Casimir bounds for a Heisenberg magnet on an infinite decorated chain of four sites per cell

Site i has spin sᵢ and spin vector Sᵢ (ħ = 1). H is the sum of h over all shifts of the site numbers by multiples of 4. Enclose the ground-state energy per cell, e₀, for
  (a) h = S₁·S₄ + S₂·S₃ + S₂·S₄ + S₂·S₇ + S₃·S₇ + S₄·S₅, with spin 5/2 on sites 1, 3 and 4; 1/2 on site 2
  (b) h = S₁·S₄ + 2S₂·S₃ + S₂·S₄ + 3S₂·S₇ + 3S₃·S₇ + S₄·S₅, with all spins 1/2
  (c) h = 3S₁·S₄ + S₂·S₃ + 3S₂·S₄ + 3S₂·S₇ + S₃·S₇ + 2S₄·S₅, with all spins 1/2

Bounds are rounded outwards (lower ones down, upper ones up). Percentages come from the rounded numbers as printed.

(a) Giving each term its own lowest eigenvalue, e₀ ≥ −63/2. Larger blocks can do better, and the addition of angular momenta solves some of them. Translates of a term count as the same term.

If the spins of two groups of sites add up to p ≥ q, the scalar product of their spin vectors is at least −q(p + 1). Allowing stars (a site with some of its neighbours), write h as the sum of the left sides in
  (1/2)S₅·(S₄ + S₈) ≥ −(1/2)·(5/2)·6 = −15/2
  (1/2)S₂·(S₃ + S₄ + S₇) ≥ −(1/2)·(1/2)·(17/2) = −17/8
  (1/2)S₇·(S₂ + S₃ + S₆ + S₁₁) ≥ −(1/2)·(5/2)·7 = −35/4
  (1/2)S₄·(S₁ + S₂ + S₅) ≥ −(1/2)·(5/2)·(13/2) = −65/8
The shared terms add up: 1/2 + 1/2 = 1 for S₄·S₅, S₁·S₄, S₂·S₃, S₂·S₄, S₂·S₇; (1/2)·2 = 1 for S₃·S₇. So e₀ ≥ −53/2 = −26.5.

Over all pairs of a group with total spin S, Σ Sᵢ·Sⱼ = [S(S+1) − Σ sᵢ(sᵢ+1)]/2. Allowing fully connected groups, write h as the sum of the left sides in
  S₄·(S₁ + S₂ + S₅) ≥ −(5/2)·(13/2) = −65/4
  S₂·S₃ + S₂·S₇ + S₃·S₇ ≥ (3/4 − 3/4 − 2·(35/4))/2 = −35/4
So e₀ ≥ −25.

For an upper bound, take the state, repeated every eight sites, with
  S₄ and S₁ + S₂ + S₅ (spin 11/2) coupled to spin 3 up, with scalar product −65/4 and ⟨S₁ᶻ⟩ = ⟨S₅ᶻ⟩ = 195/88, ⟨S₂ᶻ⟩ = 39/88, ⟨S₄ᶻ⟩ = −15/8
  S₈ and S₆ coupled to spin 2 down, with scalar product −7/4 and ⟨S₆ᶻ⟩ = 1/3, ⟨S₈ᶻ⟩ = −7/3
  S₃ᶻ = 5/2, S₇ᶻ = −5/2
In a group of sites at its largest spin p, Sᵢ acts as sᵢ/p times the group's spin, and an inner bond gives sᵢsⱼ. The moments follow from a rule: if spins p and q are coupled to total spin S with Sᶻ = S, the first has the mean z component [S(S+1) + p(p+1) − q(q+1)]/(2S + 2). A bond between separate factors of the state gives ⟨Sᵢᶻ⟩⟨Sⱼᶻ⟩. Two cells give e₀ ≤ [−325/44 + (39/88)·(5/2) − 65/44 + (39/88)·(−5/2) + (5/2)·(−5/2) − 325/44 + (195/88)·(−7/3) + (1/3)·(−5/2) − 7/4 + (1/3)·(5/2) + (−5/2)·(5/2) + (−7/3)·(195/88)]/2 = −1797/88 ≤ −20.4204.

Hence −25 ≤ e₀ ≤ −20.4204, a gap of 22% of the trial energy's depth below the spectrum's mean (at 0).

(b) Term by term, e₀ ≥ −33/4.

Allowing stars, write h as the sum of the left sides in
  S₂·S₇ ≥ −(1/2)·(3/2) = −3/4
  (1/2)S₅·(S₄ + S₈) ≥ −(1/2)·(1/2)·2 = −1/2
  (1/2)S₂·(S₃ + S₄ + S₇) ≥ −(1/2)·(1/2)·(5/2) = −5/8
  (3/2)S₇·(S₂ + S₃ + S₆ + S₁₁) ≥ −(3/2)·(1/2)·3 = −9/4
  (1/2)S₄·(S₁ + S₂ + S₅) ≥ −5/8
Here 1 + 1/2 + 3/2 = 3 for S₂·S₇; 1/2 + 1/2 = 1 for S₄·S₅, S₁·S₄, S₂·S₄; 1/2 + 3/2 = 2 for S₂·S₃; (3/2)·2 = 3 for S₃·S₇. So e₀ ≥ −19/4 = −4.75.

Allowing fully connected groups, write h as the sum of the left sides in
  (1/2)S₂·S₇ ≥ −(1/2)·(1/2)·(3/2) = −3/8
  (1/2)S₇·(S₂ + S₃ + S₁₁) ≥ −5/8
  S₄·(S₁ + S₂ + S₅) ≥ −(1/2)·(5/2) = −5/4
  2[S₂·S₃ + S₂·S₇ + S₃·S₇] ≥ 2(3/4 − 3·(3/4))/2 = −3/2
Here 1/2 + 1/2 + 2 = 3 for S₂·S₇; (1/2)·2 + 2 = 3 for S₃·S₇. So e₀ ≥ −15/4 = −3.75.

For an upper bound, take the state, repeated every four sites, with
  the singlets S₂·S₇ = S₄·S₅ = −3/4
This gives ⟨h⟩ = 3·(−3/4) − 3/4 = −3.

Hence −3.75 ≤ e₀ ≤ −3, a gap of 25% of the trial energy's depth below the spectrum's mean (at 0). A ring of 12 sites gives −3.293 (uncertified).

(c) Term by term, e₀ ≥ −39/4.

Allowing stars, write h as the sum of the left sides in
  (1/2)S₁·S₄ ≥ −3/8
  2S₂·S₇ ≥ −2·(1/2)·(3/2) = −3/2
  (1/2)S₂·(S₃ + S₄ + S₇) ≥ −5/8
  (1/2)S₇·(S₂ + S₃ + S₆ + S₁₁) ≥ −(1/2)·(1/2)·3 = −3/4
  (1/2)S₄·(S₁ + S₂) ≥ −1/2
  2S₄·(S₁ + S₂ + S₅) ≥ −2·(1/2)·(5/2) = −5/2
Here 1/2 + 1/2 + 2 = 3 for S₁·S₄, S₂·S₄; 2 + 1/2 + 1/2 = 3 for S₂·S₇; 1/2 + 1/2 = 1 for S₂·S₃; (1/2)·2 = 1 for S₃·S₇. So e₀ ≥ −25/4 = −6.25.

Allowing fully connected groups, write h as the sum of the left sides in
  S₁·S₄ ≥ −3/4
  S₂·S₇ ≥ −3/4
  S₂·(S₄ + S₇) ≥ −(1/2)·2 = −1
  2S₄·(S₁ + S₂ + S₅) ≥ −5/2
  S₂·S₃ + S₂·S₇ + S₃·S₇ ≥ (3/4 − 3·(3/4))/2 = −3/4
Here 1 + 2 = 3 for S₁·S₄, S₂·S₄; 1 + 1 + 1 = 3 for S₂·S₇. So e₀ ≥ −23/4 = −5.75.

For an upper bound, take the state, repeated every four sites, with
  the singlets S₁·S₄ = S₂·S₇ = −3/4
This gives ⟨h⟩ = 3·(−3/4) + 3·(−3/4) = −9/2 = −4.5.

Hence −5.75 ≤ e₀ ≤ −4.5, a gap of 28% of the trial energy's depth below the spectrum's mean (at 0). A ring of 12 sites gives −5.040.